Exactly solvable pieces for the spin-1/2 Heisenberg model on the body-centred tetragonal lattice, J = (1, 1/4)

Spins 1/2 sit on the infinite body-centred tetragonal lattice (square layers, each over the squares' centres of the last). Its 3D cell has one site (A), and A(0,0,1) is A shifted by (0,0,1) cells. Each cell's six bonds form two symmetry classes:
class 1, J₁ = 1: A–A(0,0,1), A–A(1,−1,0) (in a layer, making sheets)
class 2, J₂ = 1/4: A–A(1,0,0), A–A(0,1,0), A–A(1,0,1), A–A(0,1,1) (between layers, making a connected net)
H = Σ J Sᵢ·Sⱼ counts each bond once, with ħ = 1. Bound the ground-state energy per site, e.

Decimal bounds are rounded outwards (lower ones down, upper ones up). Gaps and percentages come from the printed numbers.

Let cₖ be the mean of ⟨S·S⟩ over class k. The classes have 2 and 4 bonds per site, so e = 2c₁ + c₂. An operator inequality on a small piece, averaged over its symmetry copies, constrains c₁ and c₂ in any state. Minimizing e under such constraints gives a lower bound. A piece's sites are numbered as listed, and a sum of spins shares its letter with its quantum number.

Single bonds allow −3/4 ≤ c₁, c₂ ≤ 1/4, so e ≥ −9/4, with the optimum c = (−3/4, −3/4).

Stars.
(a) On the four-arm star {A, A(0,0,1), A(0,0,−1), A(1,−1,0), A(−1,1,0)}, K = S₂+S₃+S₄+S₅ and T = S₁+K give S₁·K = (1/2)T(T+1) − (1/2)K(K+1) − 3/8, with minimum −3/2 at (K, T) = (2, 3/2) (next −1 at (1, 1/2), then 0 at (0, 1/2)). Its four bonds of class 1 give 4c₁ ≥ −3/2, which the last optimum's −3 violates.
(b) On the twelve-arm star {A, A(1,0,0), A(−1,0,0), A(0,1,0), A(0,−1,0), A(0,0,1), A(0,0,−1), A(1,−1,0), A(−1,1,0), A(1,0,1), A(−1,0,−1), A(0,1,1), A(0,−1,−1)}, K = S₂+…+S₁₃ and T = S₁+K give S₁·K = (1/2)T(T+1) − (1/2)K(K+1) − 3/8, with minimum −7/2 at (K, T) = (6, 11/2) (next −3 at (5, 9/2), then −5/2 at (4, 7/2)). Its four class-1 and eight class-2 bonds give 4c₁ + 8c₂ ≥ −7/2, which the last optimum's −9 violates.
By (a) and (b), e = (3/8)(4c₁) + (1/8)(4c₁ + 8c₂) ≥ −9/16 − 7/16 = −1, now at c = (−3/8, −1/4).

Simplices.
(c) On the triangle {A, A(1,0,0), A(0,1,0)}, T = S₁+S₂+S₃ gives S₁·S₂ + S₁·S₃ + S₂·S₃ = (1/2)T(T+1) − 9/8, with minimum −3/4 at T = 1/2 (next 3/4 at 3/2). Its bonds 2–3 (class 1) and 1–2, 1–3 (class 2) give c₁ + 2c₂ ≥ −3/4, which the last optimum's −7/8 violates.
By (a) and (c), e = (3/8)(4c₁) + (1/2)(c₁ + 2c₂) ≥ −9/16 − 3/8 = −15/16, now at c = (−3/8, −3/16).

Complete multipartite pieces.
(d) On the square pyramid {A, A(1,0,0), A(0,1,1), A(0,1,0), A(1,0,1)}, K = S₂+S₃, L = S₄+S₅ and T = S₁+K+L give S₁·K + S₁·L + K·L = (1/2)T(T+1) − (1/2)L(L+1) − (1/2)K(K+1) − 3/8, with minimum −2 at (K, L, T) = (1, 1, 1/2) (next −1 at (0, 1, 1/2)), up to swapping like groups of sites. Its bonds 2–4, 2–5, 3–4, 3–5 (class 1) and 1–2, 1–3, 1–4, 1–5 (class 2) give 4c₁ + 4c₂ ≥ −2, which the last optimum's −9/4 violates.
By (a) and (d), e = (1/4)(4c₁) + (1/4)(4c₁ + 4c₂) ≥ −3/8 − 1/2 = −7/8, now at c = (−3/8, −1/8).

Pieces with weighted inner bonds.
(e) On the 6-site piece {A, A(1,0,0), A(0,1,0), A(0,0,−1), A(1,−1,0), A(1,0,1)}, K = S₁+S₂, L = S₃+S₄+S₅+S₆ and T = K+L give K·L + 3S₁·S₂ = (1/2)T(T+1) − (1/2)L(L+1) + K(K+1) − 9/4, with minimum −9/4 at (K, L, T) = (0, 0, 0), (0, 1, 1), (0, 2, 2) and (1, 2, 1) (next −5/4 at (1, 1, 0)). Its bonds 1–4, 1–5, 2–3, 2–6 (class 1) and 1–2, 1–3, 1–6, 2–4, 2–5 (class 2), counted with their weights, give 4c₁ + 7c₂ ≥ −9/4, which the last optimum's −19/8 violates.
By (a) and (e), e = (5/14)(4c₁) + (1/7)(4c₁ + 7c₂) ≥ −15/28 − 9/28 = −6/7, now at c = (−3/8, −3/28).

Trial states give upper bounds.
Put A up, reversing with each step along the second or third axis. Then 2 of 2 and 2 of 4 bonds are antiparallel, so c = (−1/4, 0) and e ≤ −1/2 = −0.5.
On each antiparallel bond of class 1, with i up and j down, now apply exp(−2iθ SˣᵢSʸⱼ), and write s = sin θ, u = cos θ. These gates commute, and a partner of spin S shortens a site's mean spin by u^(2S). Summing 2S over a site's partners gives m = 4. With g = uᵐ⁻¹, a gated bond's ⟨S·S⟩ is multiplied by gᵢgⱼ + s(gᵢ + gⱼ), and any other's by u^(2S) for each partner that its ends don't share:
  c₁ = −(1/4)u⁶ − (1/2)su³
  c₂ = 0
At s = 0.27, c ≈ (−0.3197, 0) and e ≤ −0.6394.
Or isolate the square {A, A(1,−1,1), A(0,0,1), A(1,−1,0)}, repeated by (1,0,0), (1,−2,0) and (0,1,2). Rotation-averaged ground states make all other bonds vanish. On {A, A(1,−1,1), A(0,0,1), A(1,−1,0)}, K = S₁+S₂, L = S₃+S₄ and T = K+L give K·L = (1/2)T(T+1) − (1/2)L(L+1) − (1/2)K(K+1), with minimum −2 at (K, L, T) = (1, 1, 0). So e ≤ (−2)/4 = −1/2 = −0.5.

Each row keeps the pieces above it, except in the last column. Gaps run from the exact fractions above to the −0.6394 of the gated state, relative to its magnitude.
pieces added | inequalities kept for these pieces (the strongest for each left side) | e ≥ | gap | e ≥ from these and single bonds
single bonds | 4 | −2.2500 | 252% | −2.2500
stars | 7 | −1.0000 | 56% | −1.0000
simplices | 1 | −0.9375 | 47% | −1.5000
complete multipartite pieces | 6 | −0.8750 | 37% | −1.0000
pieces with weighted inner bonds | 59 | −0.8572 | 34% | −0.8914
The last column also rests on:
  4c₁ ≥ −2, from equal weights on the square {A, A(1,−1,1), A(0,0,1), A(1,−1,0)} (opposite corners first)
  4c₁ − 8c₂ ≥ −2, from weights 1 (2–4, 2–5, 3–4, 3–5) and −2 (1–2, 1–3, 1–4, 1–5) on the square pyramid {A, A(1,0,0), A(0,1,1), A(0,1,0), A(1,0,1)}
  9c₁ + 5c₂ ≥ −4, from weights 3 (1–2, 1–3, 1–4, 1–5) and 1 (3–4, 3–5) on the 5-site piece {A, A(0,0,1), A(1,0,0), A(0,0,−1), A(1,−1,0)}
  for simplices, e = (3/2)c₁ + (1/2)(c₁ + 2c₂) ≥ −9/8 − 3/8 = −3/2
  for complete multipartite pieces, e = (1/4)(4c₁) + (1/4)(4c₁ + 4c₂) ≥ −1/2 − 1/2 = −1
  for pieces with weighted inner bonds, e = (1/92)(4c₁ − 8c₂) + (5/23)(9c₁ + 5c₂) ≥ −1/46 − 20/23 = −41/46
Of the inequalities kept in all rows together, 65 aren't printed above, as no bound in the table needs them.

So −0.8572 ≤ e ≤ −0.6394. The gated state leaves slack 0.2212 in (a) and 0.9712 in (e). Multiplied by 5/14 and 1/7, that is 36% and 64% of the gap of 0.2178. With e ≤ −0.6394, single bonds and the lettered inequalities force −0.375 ≤ c₁ ≤ −0.222; −0.195 ≤ c₂ ≤ 0.111.

Varying J₂ alone also uses:
  4c₁ + 16c₂ ≥ −4, from weights 2 (1–2, 1–3, 1–4, 1–5, 1–6, 1–7, 1–8, 1–9) and 1 (2–3, 4–5, 6–7, 8–9) on the four-triangle windmill {A, A(1,0,0), A(1,0,1), A(−1,0,0), A(−1,0,−1), A(0,1,0), A(0,1,1), A(0,−1,0), A(0,−1,−1)}
The bound is then a broken line:
J₂ | optimal c | e ≥
0 to 7/8 | (−3/8, −3/28) | −3/4 − (3/7)J₂
7/8 to 2 | (−2/9, −7/36) | −4/9 − (7/9)J₂